Quantum Max Cut on a graph with 5 vertices and 6 edges

On 5 qubits, hᵢⱼ = (1 − SWAPᵢⱼ)/2 projects on a singlet. Bound the top eigenvalue λ of Σ hᵢⱼ over the 6 edges 1–2, 1–4, 2–3, 3–4, 3–5, 4–5.

Bounds are rounded outwards (lower ones down, upper ones up). Percentages come from the printed bounds, and the share of λ that the matching achieves is rounded down.

Any state's score bounds λ from below. A maximum cut, {1,3,5} | {2,4}, misses 3–5, and scores 5/2 as a product state. Singlets on the matching 1–4, 3–5 leave 1/4 on the other edges, and score 2 + 4/4 = 3.

From above, a star of d edges has Σh ≤ (d+1)/2, so the positive parts of 2⟨h⟩ − 1 form a fractional matching. Its dual, yᵢ + yⱼ ≥ 1 with y = 1/2 on every vertex, gives λ ≤ (6 + 2.5)/2 = 4.25.

Squares of Hermitian operators are nonnegative, and expand by h² = h and {hᵢⱼ, hᵢₖ} = (hᵢⱼ + hᵢₖ − hⱼₖ)/2. Images are under (1 2)(3 4).
  (4 − 2h₁₂ − 3h₁₄)² = 16 − 9h₁₂ − 12h₁₄ − 3h₂₄, weight 7, 2 images
  (4 − 3h₁₄ − h₃₄ − 2h₄₅)² = 16 − 10.5h₁₄ − 4.5h₃₄ − 8h₄₅ − 1.5h₁₃ − 3h₁₅ − h₃₅, weight 4, 2 images
  (3 − 2(h₃₄ + h₃₅ + h₄₅))² = 9 − 6(h₃₄ + h₃₅ + h₄₅), weight 15
The weighted sum is ≥ 0, with constant 2×7×16 + 2×4×16 + 15×9 = 487. Dropping non-edges, each coefficient of −h should reach 126:
  1–2: 2×7×9 = 126
  1–4, 2–3: 7×12 + 4×10.5 = 126
  3–4: 2×4×4.5 + 15×6 = 126
  3–5, 4–5: 4×1 + 4×8 + 15×6 = 126
So λ ≤ 487/126 < 3.8651.

Diagonalization certifies 3.58870 ≤ λ ≤ 3.58871. Measured from the lower end, the stars are 18% off and these squares 7.7%. At level k of a hierarchy, a semidefinite program finds the best sum of squares of degree-k polynomials in Paulis or swaps:
  Pauli level 1 (6 moments): λ ≤ 4.7783, 33% off
  swap level 1 (15 moments): λ ≤ 3.6141, 0.71% off
  Pauli level 2 (15 moments): λ ≤ 3.5955, 0.19% off
  swap level 2 (15 moments): λ ≤ 3.58871, <0.001% off

Uncertified ⟨h⟩ at swap level 1 (in brackets, the top eigenstate), for one edge of each symmetry class: 0.65 (0.64) on 1–2, 0.79 (0.79) on 1–4, 0.59 (0.64) on 3–4, 0.39 (0.36) on 3–5. The relaxation puts 4.064 on the 10 pairs within {1…5}, where a total spin ≥ 1/2 allows (5 − 1)(5 + 3)/8 = 4. That constraint alone gives 3.5899, closing 95% of the gap.

Total spin 5/2 scores 0. For each lower total spin S, the top eigenvalue, and its bound from swap level 1 with ⟨hS²⟩ = S(S+1)⟨h⟩ imposed:
  S = 3/2, irrep [4,1], dimension 5 − 1 = 4: x/2 ≈ 2.309, where x² − 7x + 11 = 0; bound 2.310
  S = 1/2, irrep [3,2], dimension 10 − 5 = 5: x/2 ≈ 3.589, where x³ − 14x² + 59x − 72 = 0; bound 3.589
Only S = 1/2 has a bound reaching λ.

By the printed squares alone, the matching achieves 3/3.8651 ≥ 77.6% of λ.